The order of the 1s 3ℓ levels of the two-electron ion with Z = 1.5

Two electrons move in continuous space around a fixed nucleus of charge 1.5. In atomic units,
H = p₁²/2 + p₂²/2 − 1.5/r₁ − 1.5/r₂ + 1/r₁₂.
Without the repulsion, the second ³S, the third ¹S, the second ³P°, the second ¹P°, the lowest ³D and the lowest ¹D levels coincide, in the shell 1s 3ℓ. The superscripts 1 and 3 mean symmetry and antisymmetry in the positions of 1 and 2. The mark ° means odd parity. In all these sectors the continuum starts at E∞ = −1.125, the 1s energy of the one-electron ion. Prove in which order the levels lie, by enclosing their binding energies B = E∞ − E.

Bounds and intervals are rounded outwards (lower ends down, upper ends up). So are the percentages, which come from the printed intervals.

First-order perturbation theory, which proves no order, starts from B = 0.1250 and raises the energies by these amounts:
level | direct repulsion | exchange | B
³S | 0.1492 | −0.0087 | −0.0155
¹S | 0.1492 | 0.0087 | −0.0329
³P° | 0.1632 | −0.0068 | −0.0314
¹P° | 0.1632 | 0.0068 | −0.0450
³D | 0.1665 | −0.0004 | −0.0411
¹D | 0.1665 | 0.0004 | −0.0419
It suggests the energy order ³S < ³P° < ¹S < ³D < ¹D < ¹P°.

A proof needs an upper bound on one level to fall below a lower bound on another. Bazley's projection replaces 1/r₁₂ by the inverse of the matrix of r₁₂ on j hydrogenic states, which by Cauchy–Schwarz lowers every level. It bounds B for each level and for the next one of its sector:
level | j | B ≤ | next level's B ≤ | exponents of r₁, r₂ in its trial function
³S | 10 | 0.0199 | 0.0102 | (1.5, 0.28) (1.7, 1.7)
¹S | 13 | 0.0179 | 0.0094 | (1.5, 0.28) (1.7, 1.7)
³P° | 11 | 0.0151 | 0.0083 | (1.5, 0.13) (1.7, 1.7)
¹P° | 11 | 0.0144 | 0.0080 | (1.5, 0.13) (1.7, 1.7)
³D | 9 | 0.0141 | 0.0079 | (1.5, 0.28) (1.2, 1.2)
¹D | 9 | 0.0141 | 0.0079 | (1.5, 0.28) (1.2, 1.2)

With ρ the bound on the next level, Temple's inequality E ≥ ⟨H⟩ − σ²/(ρ − ⟨H⟩) turns a function of small variance σ² into a lower bound, and Lehmann's method picks the best one. Rayleigh–Ritz gives the upper bound. The functions are those exponentials times angular factors and polynomials of degree up to Ω in r₁, r₂, r₁₂. Some exponents were tuned beforehand with dozens of terms, which the times leave out. Brackets give the best interval for B so far, Bazley's bound included. A level is refined, up to Ω = 11 or 380 terms, only while its interval overlaps another's, and otherwise keeps its last one.
Ω = 2 (up to 12 terms, 0.1 s): ³S [0.0172, 0.0199], ¹S [0.0093, 0.0179], ³P° [0.0139, 0.0151], ¹P° [0.01365, 0.01433], ³D [0.01366, 0.01404], ¹D [0.01366, 0.01404]. In energy, this puts ³S below ³P°, ¹P°, ³D and ¹D.
Ω = 3 (up to 29 terms, 0.3 s): ³S [0.01897, 0.01987], ¹S [0.0157, 0.0179], ³P° [0.01427, 0.01504], ¹P° [0.01380, 0.01433], ³D [0.01386, 0.01401], ¹D [0.01386, 0.01401]. In energy, this puts ³S below ¹S; ¹S below ³P°, ¹P°, ³D and ¹D; ³P° below ³D and ¹D.
Ω = 4 (up to 59 terms, 0.8 s): ³P° [0.01437, 0.01498], ¹P° [0.01384, 0.01430], ³D [0.013899, 0.013914], ¹D [0.013898, 0.013912]. In energy, this puts ³P° below ¹P°.
Ω = 5 (up to 107 terms, 2 s): ¹P° [0.01386, 0.01423], ³D [0.0139035, 0.0139049], ¹D [0.0139026, 0.0139040]. Nothing new is decided.
Ω = 6 (up to 177 terms, 5 s): ¹P° [0.01386, 0.01407], ³D [0.01390392, 0.01390407], ¹D [0.01390303, 0.01390319]. In energy, this puts ³D below ¹D.
Ω = 7 (up to 274 terms, 10 s): ¹P° [0.013866, 0.013928], ³D [0.013903962, 0.013903983], ¹D [0.013903071, 0.013903094]. Nothing new is decided.
Ω = 8 (up to 333 terms, 8 s): ¹P° [0.013866, 0.013879]. In energy, this puts ³D below ¹P°; ¹D below ¹P°.

So the energies obey ³S < ¹S < ³P° < ³D < ¹D < ¹P°. Between neighbours whose order is proved, B falls by 5.6 to 21% from ³S to ¹S, 4.5 to 20% from ¹S to ³P°, 3.2 to 7.2% from ³P° to ³D, 0.0062 to 0.0066% from ³D to ¹D and 0.17 to 0.27% from ¹D to ¹P°. First order misplaces ³P° below ¹S. Upper bounds on the energies alone would have put, for example, ¹D below ¹S at Ω = 2.